One electron on the bare nuclei of C₃H₅Cl (SMILES C=C(C)Cl)

The 9 nuclei of C₃H₅Cl are fixed by this idealized Z-matrix, in bohr and degrees:
C1
C2 C1 2.55
C3 C2 2.8 C1 125
Cl4 C2 3.25 C1 120 C3 180
H5 C1 2.05 C2 121 C3 180
H6 C1 2.05 C2 121 C3 0
H7 C3 2.05 C2 111 C1 −120
H8 C3 2.05 C2 112 C1 0
H9 C3 2.05 C2 111 C1 120
One nonrelativistic electron in ℝ³ has H = −½Δ − Σ Zᵢ/rᵢ in atomic units. We enclose the deepest levels of this ion, C₃H₅Cl³⁹⁺.

Bounds are rounded outwards (lower ones down, upper ones up). Percentages come from the printed numbers.

Near a nucleus Z, the other 8 attract by Φ + U₁ + U₂ + …, where the multipole Uₗ has the angular mean square (Mₗrˡ)²/(2l+1), so M₁ is the field. Its 1s level should be near e = −Z²/2 − Φ. Distances are shown rounded, but all sums use them unrounded.
Cl4: Φ = 6/5.04 + 6/3.25 + 6/5.11 + 1/5.34 + 1/6.95 + 2×1/5.55 + 1/6.92 ≈ 5.049, so e ≈ −149.549. The fields, 0.57 from C2, 0.24 from C1, 0.23 from C3, 0.035 from H5 and 4 more, combine to M₁ = 1.09; M₂ = 0.247 and M₃ = 0.062.

Cutting space into disjoint balls and their exterior, with Neumann conditions, lowers every level. For a nucleus alone in a ball of radius d, the slopes of hydrogen's regular s and p solutions at Zd give floors, in units of Z²: Cl (d = 0.9) has its first two levels above −0.501×289 and −0.126×289; C (d = 0.7) has no level under −0.522×36; H (d = 0.6) has no level under −2.557. In Cl4's ball the others attract by at most Σ Z/(distance − 0.9) ≈ 6/4.14 + 6/2.35 + 6/4.21 + 1/4.44 + 1/6.05 + 2×1/4.65 + 1/6.02, which rounds up to 6.5. The exterior's potential is harmonic, so it is lowest on some ball's surface. For each ball, here are that attraction, the floors under its first two levels, and the floor under the potential on its surface.
ball | others | first | second | surface
C1 | 10.8 | −29.6 | – | −19.4
C2 | 14.3 | −33.1 | – | −22.9
C3 | 10.9 | −29.7 | – | −19.5
Cl4 | 6.5 | −151.3 | −43.0 | −25.4
H7 (the worst H) | 11.5 | −14.1 | – | −13.2
So at most one level lies under ρ = −43, set by Cl4's second level, and the ground energy is at least −151.3, against −800 for the united atom. The balls tried give no ρ a full hartree above the 1s levels of C, so those aren't enclosed.

With that count, Temple's lower bound lies about σ²/(−43 − e) under the energy of a trial function with variance σ². A plain 1s has σ² ≈ M₁²/Z² + 9M₂²/2Z⁴ + 45M₃²/Z⁶. The factor 1 + Σ Uₗ(1/(lZ²) + r/((l+1)Z)), over l ≤ L, cancels those multipoles and gains about 9M₁²/4Z⁴ + 15M₂²/2Z⁶ + 525M₃²/8Z⁸.
Cl4: σ² ≈ 1.09²/289 + 0.247²/18560 + 0.062²/536390 ≈ 0.0041, and with every remainder bounded it is at most 0.0042, costing 0.0042/107 = 3.9×10⁻⁵. Polarizing gains 3.2×10⁻⁵ + 1.9×10⁻⁸ + 3.6×10⁻¹¹, and leaves σ² ≤ 3.5×10⁻⁶, 1.6×10⁻⁸, 7.4×10⁻⁹ for L = 1, 2, 3.

Temple's and Ritz's bounds take 0.1 s of interval arithmetic. The table has the level's enclosure without polarization, its widths before rounding as L grows, and the best enclosure.
level | near | L=0 | widths at L=1, 2, 3 | best | width/Φ
1 | Cl4 | [−149.548628, −149.548589] | 3×10⁻⁸, 1×10⁻¹⁰, 7×10⁻¹¹ | [−149.548620965, −149.548620964] | 2×10⁻⁸%

To more digits Cl4's e is in [−149.5485891, −149.5485890], so level 1 lies between 3.18×10⁻⁵ and 3.20×10⁻⁵ below it. The balls' −151.3 was 1.2% too low.